Weighted clusters for the spin-1 bilinear-biquadratic model on a planar tiling (3⁶; 3².6; 3².6.3².6.3².6), J = (1, 1, 1), b = 0.8

Spins 1 sit on an infinite planar tiling with the polygons (3⁶; 3².6; 3².6.3².6.3².6) around its vertices. Its 2D cell has five sites (A, B, C1 to C3), and C1(1,0) is C1 shifted by (1,0) cells. Each cell's twelve bonds form three symmetry classes:
class 1, J₁ = 1: B–C1, B–C2, B–C3 (making three-arm stars)
class 2, J₂ = 1: A–C1, A–C1(1,0), A–C2(1,0), A–C2(0,1), A–C3, A–C3(0,1) (making a connected net)
class 3, J₃ = 1: A–B, A–B(1,0), A–B(0,1) (making a connected net)
H = Σ J [Sᵢ·Sⱼ + b (Sᵢ·Sⱼ)²] counts each bond once, with b = 0.8 and ħ = 1. Bound the ground-state energy per site, e.

Bounds are rounded outwards (lower ones down, upper ones up). Gaps and percentages come from the printed numbers.

Let c₁, c₂, c₃ be the means of ⟨S·S⟩ over each class and q₁, q₂, q₃ those of ⟨(S·S)²⟩ over each class. Then e = 0.6 c₁ + 1.2 c₂ + 0.6 c₃ + 0.48 q₁ + 0.96 q₂ + 0.48 q₃. One bond has S·S = −2, −1, 1 at total spin 0, 1, 2, with levels 1.2, −0.2, 1.8. Term by term, e ≥ −(12/5) × 0.2 = −0.4800.

Any state bounds e from above. These repeat a unit along the given cell vectors, perhaps with commuting or disjoint gates on top, so that interval arithmetic can evaluate them on the infinite lattice.
optimized unit | repeated by | e ≤
five unentangled spins | (1,0) (0,1) | 1.6762
one 10-site cluster | (1,0) (1,−2) | 1.3469
one 10-site cluster joined by two 3-site gates | (1,0) (1,−2) | 1.2988

For Anderson's cluster bound, spread one cell's total couplings, 3 for c₁, 6 for c₂, 3 for c₃, 2.4 for q₁, 4.8 for q₂ and 2.4 for q₃, over the matching terms in a cluster, to make an operator W. Averaged over its symmetry copies, ⟨W⟩ = 5e in the ground state, so e ≥ λ/5 for its lowest eigenvalue λ. The weights can be tuned, and other terms added with weights that cancel over equivalent places, since neither changes that average. These are six of 49 clusters tried with tuned weights, each the best trade-off of bound and simplicity in its size range, except V, picked as a weaker contrast:
I, B with three of its six neighbours: B, A(0,−1), C2, C3
II, a triangle with two of its ten neighbours: A, B, C3, C1, A(0,−1)
III, B with its six neighbours: B, C1, C2, C3, A, A(−1,0), A(0,−1)
IV, A with seven of its nine neighbours: A, C2(1,0), B(1,0), C1(1,0), C3, B, C1, C2(0,1)
V, a class-1 bond with two of its five neighbours and four further sites: B, C1, A, A(−1,0), C2(1,0), C3(−1,0), B(1,0), B(−1,0)
VI, A with its nine neighbours: A, B, B(1,0), B(0,1), C1, C3, C1(1,0), C2(1,0), C2(0,1), C3(0,1)

The table has certified lower bounds on e, with the number of free weights in brackets. The gap is from a row's best bound to the best trial state's energy, relative to 1.2612, that state's depth below the infinite-temperature energy 2.56.
cluster | sites | bonds by class | equal weights | tuned weights | added pair terms | added four-site terms | gap | seconds
I | 4 | 2+2+1 | 0.3683 | none free | none free | none free | 74% | <0.1
II | 5 | 2+3+2 | 0.5653 | 0.6526 (8) | none free | 0.6529 (10) | 51% | 0.1
III | 7 | 3+6+3 | 0.9134 | none free | none free | none free | 31% | <0.1
IV | 8 | 4+5+2 | 0.9577 | 0.9603 (16) | 0.9635 (36) | 0.9707 (137) | 26% | 41
V | 8 | 3+4+4 | 0.3975 | 0.4624 (6) | none free | none free | 66% | 0.9
VI | 10 | 6+6+3 | 1.0756 | none free | none free | not run | 18% | 9
The 7 sites of III beat the 8 of V by 0.451.

Number the sites of VI from 1 to 10. Equal weights put 0.5 for c₁ on 2–5, 2–6, 3–7, 3–8, 4–9, 4–10; 1 for c₂ on 1–5, 1–6, 1–7, 1–8, 1–9, 1–10; 1 for c₃ on 1–2, 1–3, 1–4; 0.4 for q₁ on 2–5, 2–6, 3–7, 3–8, 4–9, 4–10; 0.8 for q₂ on 1–5, 1–6, 1–7, 1–8, 1–9, 1–10; 0.8 for q₃ on 1–2, 1–3, 1–4. For total Sᶻ = 3, 4, 5, 6, 7, W's lowest levels are 5.3783, 5.3783, 5.3783, 6.7896, 8.2704, and no other sector goes below the least of them. Interval Cholesky factorization proves W ≥ 5.3782, so e ≥ 1.0756.

So 1.0756 ≤ e ≤ 1.2988, which is 0.3774 to 0.6006 below the unentangled state's 1.6762.
uncertified mean | optimum of cluster VI | best trial state | difference × coefficient in e
c₁ | −0.5184 | −0.3766 | 0.0851
c₂ | −0.7025 | −0.8133 | −0.1330
c₃ | −0.5413 | −0.3868 | 0.0927
q₁ | 1.0185 | 1.0515 | 0.0158
q₂ | 1.5295 | 1.7114 | 0.1746
q₃ | 1.2442 | 1.2187 | −0.0122
The last column adds up to 0.2230, which differs from cluster VI's gap of 0.2232 owing to rounding.

Retuning cluster IV, without added terms, at other values of b gives these bounds, beside some of its uncertified means:
b | e ≥ | q₁ | q₂ | q₃
0.2 | −1.0498 | 1.01 | 1.87 | 1.25
0.4 | −0.3468 | 1.02 | 1.74 | 1.23
0.6 | 0.3235 | 1.03 | 1.60 | 1.21
1 | 1.5662 | 1.11 | 1.22 | 1.15
1.2 | 2.0829 | 1.13 | 1.02 | 1.06
1.6 | 3.0777 | 1.07 | 1.01 | 1.01
Used as a trial state at another b, the original ground state has energy e + (0.6 q₁ + 1.2 q₂ + 0.6 q₃)(b − 0.8), which can't be below that row's bound. Since e ≤ 1.2988, b = 0.2 gives 0.6 q₁ + 1.2 q₂ + 0.6 q₃ ≤ (−1.0498 − 1.2988)/(−0.6) ≤ 3.915.